A lower bound from overlapping impurity models for a 12-site piece of the triangular lattice in the Hubbard model

The sites, with one orbital each, lie on a triangular grid:

   1   2   3
 4   5   6   7
   8   9  10
    11  12

The 24 nearest-neighbour bonds are 1–2–3, 4–5–6–7, 8–9–10, 11–12, 1–4, 1–5, 2–5, 2–6, 3–6, 3–7, 4–8, 5–8, 5–9, 6–9, 6–10, 7–10, 8–11, 9–11, 9–12 and 10–12. The Hamiltonian is H = −Σ tᵢⱼhᵢⱼ + U Σ nᵢ↑nᵢ↓, where hᵢⱼ = Σσ (c†ᵢσ cⱼσ + h.c.) hops along a bond. The hopping tᵢⱼ is 0.3 on 1–5, 3–6, 4–5, 6–7, 9–11 and 9–12, and 1 on the other bonds, with U = 2.

We bound E₀, the lowest energy of this finite lattice model with 12 electrons, by writing H as small impurity models plus free electrons.

Bounds are rounded outwards (lower ones down, upper ones up). Gaps and their percentages come from the printed numbers.

The one-electron levels are −3.719, −1.834 (twice), −0.919, −0.396 (twice), 1, 1.058 (twice), 1.638 and 2.172 (twice), so 12 free electrons close a shell below a gap of 1.396. The best determinant found gives −12.064 and a Lanczos vector of spin 0 over 853,776 determinants gives E₀ ≤ −12.726. The difference, 0.662, serves as the correlation energy.

Let P be the spin-summed density matrix of free electrons at a temperature τ. For τ = 0.3, the best of seven tried for single sites, the chemical potential is 0.26 and the occupations, each rounded from its full value, are over 1.99 (×3), 1.96, 1.80 (×2), 0.16, 0.13 (×2), 0.02 and under 0.01 (×2). In P, site i is tied to just one other orbital, its bath fᵢ ∝ Σ Pᵢⱼcⱼ over j ≠ i. Since 2n↑n↓ = (n − 1)² + (n − 1), we take from H, for each site, the two-orbital piece (nᵢ − 1)² − vΣσ(c†ᵢσfᵢσ + h.c.) + a(nᵢ − 1) + b(Σσ f†ᵢσfᵢσ − 1), with fᵢ normalized. What remains has no interaction, and the lowest energies of all the parts add up to a lower bound, although the fᵢ overlap. A piece's lowest energy is taken over all electron numbers. Below, fᵢ is row i of 100P, rounded and without its smallest entries, for the first of the equivalent sites; v, a and b are tuned; and the slack is the piece's mean in the symmetry-averaged trial state less its bound.

sites | fᵢ ∝ | v | a | b | energy ≥ | slack
1, 3, 4, 7, 11, 12 | 68c₄ + 49c₂ − 21c₉ + 16c₁₂ − 12c₈ − 9c₇ − 9c₁₁ − 8c₃ + 7c₁₀ + 3c₅ | 0.41 | −0.35 | −0.21 | −0.4637 | 0.048
2, 8, 10 | 49c₁ + 49c₃ + 40c₅ + 40c₆ − 19c₈ − 19c₁₀ − 13c₉ − 12c₄ − 12c₇ + 7c₁₁ + 7c₁₂ | 0.55 | −0.09 | −0.01 | −0.7095 | 0.064
5, 6, 9 | 44c₆ + 44c₉ + 40c₂ + 40c₈ − 21c₇ − 21c₁₂ − 13c₁₀ + 3c₁ + 3c₄ | 0.53 | −0.14 | −0.52 | −0.7001 | 0.064

The 12 pieces add up to at least −7.011. H's one-body matrix less theirs has eigenvalues e = −1.802, −0.418 (twice), 0.718, 0.722 (twice), 0.724, 0.726 (twice), 0.827 and 1.557 (twice), and the remainder is Σ e(n − 1) over those orbitals. With 12 electrons Σ e(n − 1) is at least −6.594, so E₀ ≥ −6.594 − 7.011 = −13.605. The 12 pieces' slacks add up to 0.672, which is 76% of the 0.879 between this and the upper bound. The pieces take so much hopping that the gap at the Fermi level shrinks from 1.396 to almost nothing in the remainder.

With P unrounded, τ sets how far the baths reach. A piece can also be a bond with its baths (orthogonalized to it and each other), any one-body terms and tuned shares of U. Each bound is found and verified in about 0.06 s for sites and 0.5 s for bonds, and gaps are shares of the correlation energy.

τ | neighbours' share of Σ Pᵢⱼ², i ≠ j | E₀ ≥ from 12 sites | gap | E₀ ≥ from 24 bonds | gap
0.1 | 82% | −13.658 | 141% | −13.261 | 81%
0.2 | 83% | −13.640 | 138% | −13.245 | 78%
0.3 | 86% | −13.614 | 134% | −13.210 | 73%
0.5 | 91% | −13.637 | 138% | −13.175 | 68%
0.7 | 94% | −13.705 | 148% | −13.202 | 72%
1 | 97% | −13.815 | 165% | −13.275 | 83%
2 | 99.5% | −14.032 | 197% | −13.402 | 102%

At τ = 0.5, the 55 connected triples with their baths (up to six orbitals, 54 s) give E₀ ≥ −12.966, a gap of 36%. Without baths, the bounds and gaps are −17.547 (728%) for sites, −16.287 (538%) for bonds, −15.135 (364%) for triples and −14.301 (238%) for connected sets of four. At best, −12.966 ≤ E₀ ≤ −12.726. At other U, the best of those temperatures give:

U | best determinant | E₀ ≤ | τ | E₀ ≥ from sites | gap | τ | E₀ ≥ from bonds | gap
0.5 | −16.6596 | −16.7007 | 0.1 | −16.7654 | 157% | 0.1 | −16.7339 | 81%
1 | −15.124 | −15.289 | 0.2 | −15.541 | 153% | 0.2 | −15.423 | 81%
4 | −6.761 | −8.678 | 1 | −10.868 | 114% | 1 | −9.845 | 61%
8 | −3.508 | −4.729 | 2 | −7.565 | 232% | 2 | −6.141 | 116%